A sum of squares for two coupled anharmonic coordinates

(a) A particle in two dimensions has H = −∇² + V with V = 18x²y² + 9x² + y²/4 (ħ²/2m = 1). E₀ is its lowest energy. Enclose E₀ between a sum of squares and a Gaussian.
(b) As in (a), with V = 18x²y² + 9x² + y²/2.
(c) As in (a), with V = 18x²y² + 9x² + 4y².

Bounds are rounded outwards (lower ones down, upper ones up). Gaps and percentages come from the rounded numbers as printed.

(a) For any real vector field W, H = ΣAᵢ†Aᵢ + U with Aᵢ = ∂ᵢ + Wᵢ and U = V + div W − |W|². So E₀ ≥ min U.

W = (x/2, y/2) has div W = 1 and |W|² = x²/4 + y²/4, so
  U = 18x²y² + 35x²/4 + 1
and E₀ ≥ 1.

W = (3x, y/2) has div W = 7/2 and |W|² = 9x² + y²/4, so
  U = 18x²y² + 7/2
and E₀ ≥ 7/2 = 3.5.

Upper bound. Let ψ² be Gaussian with variances (α, β) and mean 0, so that its kinetic energy is 1/(4α) + 1/(4β). Here ⟨V⟩ = 18αβ + 9α + β/4. With α = 1/8 and β = 1/4, E₀ ≤ (2 + 1) + (9/16 + 9/8 + 1/16) = 19/4 = 4.75.

So 3.50 ≤ E₀ ≤ 4.75, a gap of 27% of the zero-point energy. Numerically (uncertified) E₀ ≈ 4.622. On the same scale the lower bounds 1.00 and 3.50 miss it by 78% and 24%, and the upper by 2.8%.

(b) W = (2x/3, 2y/3) has div W = 4/3 and |W|² = 4x²/9 + 4y²/9, so
  U = 18x²y² + 77x²/9 + y²/18 + 4/3
and E₀ ≥ 4/3 > 1.33.

W = (3x, 2y/3) has div W = 11/3 and |W|² = 9x² + 4y²/9, so
  U = 18x²y² + y²/18 + 11/3
and E₀ ≥ 11/3 > 3.66.

Upper bound. Here ⟨V⟩ = 18αβ + 9α + β/2. With α = 1/8 and β = 1/4, E₀ ≤ (2 + 1) + (9/16 + 9/8 + 1/8) = 77/16 < 4.82.

So 3.66 ≤ E₀ ≤ 4.82, a gap of 25% of the zero-point energy. Numerically (uncertified) E₀ ≈ 4.704. On the same scale the lower bounds 1.33 and 3.66 miss it by 72% and 22%, and the upper by 2.5%.

(c) W = (2x, 2y) has div W = 4 and |W|² = 4x² + 4y², so
  U = 18x²y² + 5x² + 4
and E₀ ≥ 4.

W = (3x, 2y) has div W = 5 and |W|² = 9x² + 4y², so
  U = 18x²y² + 5
and E₀ ≥ 5.

Upper bound. Here ⟨V⟩ = 18αβ + 9α + 4β. With α = 3/20 and β = 1/5, E₀ ≤ (5/3 + 5/4) + (27/50 + 27/20 + 4/5) = 841/150 < 5.61.

So 5.00 ≤ E₀ ≤ 5.61, a gap of 11% of the zero-point energy. Numerically (uncertified) E₀ ≈ 5.565. On the same scale the lower bounds 4.00 and 5.00 miss it by 28% and 10%, and the upper by 0.81%.